Two electrons in an oblate quantum dot

Two electrons in a trap with frequencies 1, 1 and 3 have the relative Hamiltonian H = p² + ¼[x² + y² + 9z²] + λ/r on ℝ³, in oscillator units, with λ = 14. E₁ ≤ E₂ ≤ … are its singlet levels that are odd in z, with angular momentum 1 about that axis.

Bounds, including ρ, are rounded outwards (lower ones down, upper ones up). Gaps come from the printed numbers.

At λ = 0, the levels 3(i + ½) + (j + 1), with i odd and j = 1, 3, …, begin with 6.5 at (1, 1), 8.5 at (1, 3), 10.5 at (1, 5), 12.5 at (1, 7), 12.5 at (3, 1), 14.5 at (1, 9), 14.5 at (3, 3) and 16.5 at (1, 11). The tangent 14/r ≥ 21/3.24 − 7r²/3.24³ takes 0.82323 off each squared trap frequency, leaving modes 2.8595 and 0.4204. So E₁ ≥ 11.611 from 6.4815 + 1.5 × 2.8595 + 2 × 0.4204 and E₂ ≥ 12.452 from 6.4815 + 1.5 × 2.8595 + 4 × 0.4204.

Trial functions are rᵏ Y(l, m = 1) exp(−0.425r²), with θ the angle from the z axis and |l| ≤ k ≤ D. H sends rᵏ to [l(l + 1) − k(k + 1)]rᵏ⁻² + λrᵏ⁻¹ + (1.7k + 2.55)rᵏ + (−0.4725 + 2 cos²θ)rᵏ⁺², and between l = 2, 4 and 6, cos²θ has diagonal 3/7, 37/77, 27/55 and couplings √(8/147) and √(280/4719).

Levels rise with λ, and if Eₙ₊₁ ≥ ρ, a state with mean η < ρ and variance σ² proves Eₙ ≥ η − σ²/(ρ − η). So start from E₈ ≥ 16.5, and raise λ while the Ritz value of E₇ (D = 28) stays under that.
λ | Ritz values just below η | η − σ²/(ρ − η) | from here on
5 | 12.39, 14.24, 14.62, 16.11 | 16.4020 − 0.00032/(16.5 − 16.4020) | E₇ ≥ 16.398
5.75 | 10.87, 12.66, 14.49, 14.92 | 16.34487 − 0.00294/(16.398 − 16.34487) | E₆ ≥ 16.289
9.25 | 10.48, 12.17, 13.90, 15.66 | 16.2108 − (3.2×10⁻⁵)/(16.289 − 16.2108) | E₅ ≥ 16.21
10.75 | 11.01, 12.70, 14.41 | 16.1444 − 0.00081/(16.21 − 16.1444) | E₄ ≥ 16.132

At λ = 14, take ρ = 16.132. On the lowest three Ritz vectors, each negative eigenvalue μ of H − ρ against (H − ρ)² gives one of Lehmann's lower bounds ρ + 1/μ, from E₃ down. E₁'s gap is relative to its Coulomb shift 5.61.
D | functions | E₃ | E₂ | E₁ | σ² for E₁ | gap | time
4 | 4 | [12.46, 21.09] | ≤ 17.679 | ≤ 13.318 | 4.0 | – | 6 ms
6 | 9 | [12.68, 18.97] | [5.20, 15.55] | ≤ 12.560 | 2.2 | – | 8 ms
8 | 16 | [13.33, 17.37] | [11.75, 14.57] | ≤ 12.256 | 1.1 | – | 10 ms
12 | 36 | [13.89, 15.90] | [12.10, 13.89] | [2.02, 12.12] | 0.13 | 180% | 30 ms
16 | 64 | [14.37, 15.54] | [13.64, 13.80] | [12.1028, 12.1054] | 0.0068 | 0.046% | 0.20 s
24 | 144 | [15.4719, 15.4778] | [13.783344, 13.783430] | [12.1050752, 12.1050764] | 4.3×10⁻⁶ | 2.1×10⁻⁵% | 90 ms
32 | 256 | [15.4775814, 15.4775864] | [13.783423785, 13.783423824] | [12.105076191, 12.105076192] | 1.1×10⁻⁹ | 1.8×10⁻⁸% | 0.21 s
For E₁ alone, ρ = 12.452 would have served too. E₁'s trial state has weights 0.3916, 0.3794, 0.1666, 0.0488, 0.0111, 0.0021, 0.0004 in l = 2, 4, 6, 8, 10, 12, 14, and under 0.0001 in each other l.